Onsager's bound for 65 ions in a round harmonic trap

65 classical point ions move in three dimensions: 25 of kind A (charge q = 1, stiffness s = 1) and 40 of kind B (charge q = 1, stiffness s = 8). A pair at distance r has the energy qq′/r, and the trap gives each particle qsρ²/2, where ρ is its distance from the centre. A charge 4 of the same sign is fixed at the centre. Enclose the lowest energy E₀.

Bounds are rounded outwards (lower ones down, upper ones up). Percentage gaps come from the printed bounds.

Onsager's idea is to smear each charge over a ball of radius a. By Newton's theorem that can only lower the repulsions, and it adds the self-energy 3q²/(5a). The result is a charged fluid, whose energy is convex in its density, so it can't lie below the fluid's equilibrium.

The fluid. A layer that encloses the charge y balances at ρ³ = y/s, and adds (3/2)(sy²)^(1/3) per unit charge, whose integral is 0.9(sy⁵)^(1/3). Stiffer kinds lie inside, with empty gaps between them.
kind | y | ρ | energy
B | 4 to 44 | 0.794 to 1.765 | 968.955
A | 44 to 69 | 3.53 to 4.102 | 551.150
The total is 1520.105.

Smearing also raises a particle's trap energy by (3/10)qsa². The two costs are least at a³ = q/s, when the ball has the fluid's density, and then total 0.9q²/a. The table uses the unrounded a.
kind | a | cost each | cost in all
A | 1 | 0.9 | 22.500
B | 0.5 | 1.8 | 72.000
Subtracting 94.500 gives E₀ ≥ 1425.60.

The best of 216 numerical descents gives 1425.60 ≤ E₀ ≤ 1433.38. Its particles lie at these ρ:
kind | fluid | crystal | 2a | median distance to the nearest particle of any kind
A | 3.53–4.10 | 25 at 3.77–3.78 | 2.00 | 2.46
B | 0.79–1.77 | 2 at 0.98–1.01, 38 at 1.33–1.47 | 1.00 | 0.77

Overlapping balls account for 5.7% of the gap (uncertified, from unrounded values): 113 BB pairs within 1.00, the closest at 0.75. The rest is the smeared crystal's energy above the fluid's. Relative to the correlation energy, 86.73, by which the crystal undercuts the 1520.105 of the fluid, the gap is 9.0%. Other shapes, each at its best size, do no better:
smearing | lower bound | gap
hollow spheres | 1420.8 | 15%
Gaussian clouds | 1422.3 | 13%
balls of one radius, 0.573 | 1418.0 | 18%

By the virial theorem the trap holds a third of E₀, so in any ground state its energy is between 475.20 and 477.80.